Dicke model of 2 qubits with a direct dipole coupling

N = 2 qubits with Pauli matrices X, Y, Z couple to an untruncated mode through q = a + a† and y = ΣXᵢ/√N. In units of a's quantum,
H = a†a + 2ΣZᵢ + 0.2qy + 0.5y².
Enclose the ground energy E over all spin sectors, and ⟨q²⟩.

Bounds and percentage ranges are rounded outwards (lower ends down, upper ends up). Gaps and percentage errors come from the printed numbers.

With |A|² = A†A, a†a = |a − a†|²/4 + q²/4 − 1/2, so the commuting coordinates x = (q, y) have the potential xᵀKx/4, with K = [1, 0.4; 0.4, 2]. The qubits' splitting is Δ = 4. If their total spin were an oscillator (Holstein–Primakoff), the squared frequencies would be the eigenvalues of diag(1, 4)(K + diag(0, 4)), so z² − 25z + 23.36 = 0 and z ≈ 0.972, 24.0. The unrounded roots estimate E as (Σ√z − 5)/2 − 4 ≈ −3.556089. A product state with ⟨X⟩ = 0, and each mode in its best Gaussian state, gives E ≤ −3.500000. Ritz's method on 243 permutation-symmetric states about it gives E ≤ −3.537513, a gain of C ≈ 0.0375.

From below, subtract |A|²/4 for one operator A on each mode and each qubit, as if the ground state were a Gaussian in x.
For a: A = (a − a†) + 0.989q + 0.073y. Its commutator leaves (0.989 − 1)/2 = −0.0055.
For a qubit: A = −icY + 1.761(X − y/√2) + (0.145q + 2.257y)/√2. Its own X has the weight 1.761 + (2.257 − 1.761)/2 = 2.009, so c = 4/2.009 ≈ 1.9910403 makes the commutator supply 2Z. In the sum over the group, Σ(X − y/√N)² = N − y² and its cross terms cancel, so the group costs 2(c² + 1.761²)/4 ≤ 3.532682.
Let W's rows be the linear forms in x that end each A. What is left of K is
K + diag(0, 1.761²) − WᵀW = [0.000854, 0.000538; 0.000538, 0.001743].
That is positive semidefinite, with the nonzero pivots 8.5e-4, 0.0014, so E ≥ −0.0055 − 3.532682 = −3.538182.

With more digits, and with parts of W left out:
restriction | lower bound | gap/C | time
no x in the mode's A (adiabatic) | −4.032 | 13 | 20 ms
W diagonal | −3.730 | 5.1 | 20 ms
no q in the qubits' A | −3.567 | 0.79 | 20 ms
no y in the mode's A | −3.5391 | 0.042 | 20 ms
no restriction | −3.537600 | 0.0023 | 20 ms
The oscillator estimate is too low by 49% to 50% of C.

Re-optimized squares give H + 0.01q² ≥ −3.527547 and H − 0.01q² ≥ −3.547862. Subtracting E ≤ −3.537513 and dividing shows 0.9966 ≤ ⟨q²⟩ ≤ 1.0349 in the ground state, where a's vacuum has 1.

With one thing changed, and C taken afresh in each row:
change | product state's energy (⟨X⟩ = 0) | oscillator estimate | E | gap/C
mode–qubit couplings × 0.25 | −3.5000000 | −3.5508565 | [−3.5315303, −3.5315249] | 1.7e-4
× 0.5 | −3.500000 | −3.551897 | [−3.532737, −3.532715] | 6.7e-4
× 0.75 | −3.500000 | −3.553638 | [−3.534755, −3.534707] | 0.0014
× 1.5 | −3.50000 | −3.56319 | [−3.54585, −3.54564] | 0.0046
× 2 | −3.50000 | −3.57337 | [−3.55771, −3.55730] | 0.0072
each N × 4 | −15.50000 | −15.55609 | [−15.55207, −15.55195] | 0.0023
each N × 20 | −79.500000 | −79.556089 | [−79.555311, −79.555285] | 4.7e-4